Bound states of a network with ten attractive vertices and three leads

The wires are AB, FG, GH, GI, HK, JK of length 1; AC, AD, BE, CE, DF, GJ, GL, IL, JM of length 2. Half-infinite leads start at J (two of them) and M. A continuous ψ has the energy ∫ψ′² + Σαψ(vertex)², with α = −2 at E and L; α = −1 at B, C, D, F, H, I, K and M; α = 0 at A, G and J. Count the levels λ = −κ² below the continuum, and bound them.

Bounds on λ and κ are rounded outwards (lower ones down, upper ones up), and for the supersolution κ coth κℓ is rounded down and κ/sinh κℓ up. Percentages and factors come from the printed bounds, and are rounded up.

For given vertex values, named after the vertices, the least energy is approached with ψ linear on the wires and nearly constant on the leads:

2A² + B²/2 − E² + F²/2 + 4G² + H² + I²/2 + 2J² + K² − L² − M²/2 − 2AB − AC − AD − BE − CE − DF − 2FG − 2GH − 2GI − GJ − GL − 2HK − IL − 2JK − JM
= −(1/2)(M + J)² + (1/2)(B − 2A − E)² − (3/2)(E + 2A/3 + C/3)² + (1/6)(C − A)² + (1/2)(A − D)² − (1/2)(D + F)² + (F − G)² + (H − G − K)² + (1/2)(I − 2G − L)² − (3/2)(L + G)² + (3/2)(G − J/3 − 2K/3)² + (7/3)(J − 4K/7)² − (10/7)K².

With five negative squares, there are exactly five negative levels.

Cutting every wire at its midpoint lowers all levels, and forcing ψ = 0 at a vertex's neighbours raises the lowest. Either way, each attractive vertex is left at the centre of a star, whose κ solves one equation.

vertex | cut star | pinned star
B, F, I | κ[tanh(κ/2) + tanh(κ)] = 1, κ ≤ 0.888 | unbound: Σ1/ℓ = 3/2 ≥ 1
C, D | κ[2 tanh(κ)] = 1, κ ≤ 0.772 | unbound: Σ1/ℓ = 1 ≥ 1
E, L | κ[2 tanh(κ)] = 2, κ ≤ 1.2 | κ[2 coth(2κ)] = 2, κ ≥ 0.957
H, K | κ[2 tanh(κ/2)] = 1, κ ≤ 1.044 | unbound: Σ1/ℓ = 2 ≥ 1
M | κ[1 + tanh(κ)] = 1, κ ≤ 0.64 | κ[1 + coth(2κ)] = 1, κ ≥ 0.398

So −1.44 ≤ λ₁ ≤ −0.915.

For given vertex values, the least energy plus κ²∫ψ² is a quadratic form. Its matrix Q has the diagonal α + κ×(leads) + Σκ coth κℓ and the off-diagonals −κ/sinh κℓ. At κ = 1.04, (κ coth κℓ, κ/sinh κℓ) is (1.336, 0.841) for ℓ = 1; (1.072, 0.264) for ℓ = 2. Rounded down and applied to (2, 6, 6, 1, 22, 1, 1, 2, 2, 1, 2, 6, 1), Q gives

A: 3.480×2 − 0.841×6 − 0.264×(6 + 1) = 0.066
B: 1.408×6 − 0.841×2 − 0.264×22 = 0.958
C: 1.144×6 − 0.264×(2 + 22) = 0.528
D: 1.144×1 − 0.264×(2 + 1) = 0.352
E: 0.144×22 − 0.264×(6 + 6) = 0
F: 1.408×1 − 0.264×1 − 0.841×1 = 0.303
G: 6.152×1 − 0.841×(1 + 2 + 2) − 0.264×(1 + 6) = 0.099
H: 1.672×2 − 0.841×(1 + 2) = 0.821
I: 1.408×2 − 0.841×1 − 0.264×6 = 0.391
J: 5.560×1 − 0.264×(1 + 1) − 0.841×2 = 3.35
K: 1.672×2 − 0.841×(2 + 1) = 0.821
L: 0.144×6 − 0.264×(1 + 2) = 0.072
M: 1.112×1 − 0.264×1 = 0.848

Such a positive vector with no negative row (a supersolution) makes Q positive semidefinite, so λ₁ ≥ −1.0816. In general Q has one negative pivot for each level below −κ². Take the pivots from A to M.

At κ = 1.032 they are 3.46, 1.19, 1.11, 1.11, 0.00062, 1.29, 5.58, 1.54, 1.26, 5.51, 1.06, 0.040, 1.08, and at 1.031 the negative one is E's −0.0017, so −1.0651 ≤ λ₁ ≤ −1.0629.
At κ = 1.014 they are 3.42, 1.16, 1.07, 1.07, −0.041, 1.30, 5.51, 1.51, 1.23, 5.43, 1.02, 0.0010, 1.04, and at 1.013 the negative ones are E's −0.044 and L's −0.0011, so −1.0282 ≤ λ₂ ≤ −1.0261.
At κ = 0.626 they are 2.60, 0.527, 0.379, 0.355, −1.60, 0.476, 3.01, 0.963, 0.484, 3.74, −0.179, 0.260, 0.0086, and at 0.625 the negative ones are E's −1.6, K's −0.19 and M's −0.043, so −0.3919 ≤ λ₃ ≤ −0.3906.
At κ = 0.521 they are 2.43, 0.381, 0.194, 0.086, −7.60, −0.046, 24.3, 1.14, 0.719, 3.46, 0.102, −0.949, 0.0058, and at 0.52 the negative ones are E's −8.0, F's −0.054, L's −0.96 and M's −0.0063, so −0.2715 ≤ λ₄ ≤ −0.2704.
At κ = 0.397 they are 2.25, 0.232, −0.052, 1.18, 0.206, −8.95, 4.46, 0.891, 0.390, 2.95, −0.551, −1.18, 0.0014, and at 0.396 the negative ones are C's −0.055, F's −9.7, K's −0.56, L's −1.2 and M's −0.00049, so −0.15761 ≤ λ₅ ≤ −0.15681.

Against those upper bounds, κ² of the deepest cut stars overstates the binding energies by at most 36%, 41%, a factor of 2.8, a factor of 4.1 and a factor of 5.1, and the supersolution, with κ set just above the numerical ground state's, overstates the first by at most 1.8%.

With R the inverse of the zero-energy form's matrix, changing one α by −1/Rᵥᵥ makes that form singular, and a level passes through zero.

vertex | α | Rᵥᵥ | the count becomes
A | 0 | 6/5 | 6 for α < −5/6 ≈ −0.833
B | −1 | 16/5 | 6 for α < −21/16 ≈ −1.31
C | −1 | 36/5 | 6 for α < −41/36 ≈ −1.14
D | −1 | −4/5 | 4 for α ≥ 1/4
E | −2 | 6/5 | 6 for α < −17/6 ≈ −2.83
F | −1 | 6/5 | 6 for α < −11/6 ≈ −1.83
G | 0 | 1/5 | 6 for α < −5
H | −1 | −7/10 | 4 for α ≥ 3/7 ≈ 0.429
I | −1 | 23/15 | 6 for α < −38/23 ≈ −1.65
J | 0 | 1/5 | 6 for α < −5
K | −1 | −7/10 | 4 for α ≥ 3/7 ≈ 0.429
L | −2 | −7/15 | 4 for α ≥ 1/7 ≈ 0.143
M | −1 | −9/5 | 4 for α ≥ −4/9 ≈ −0.444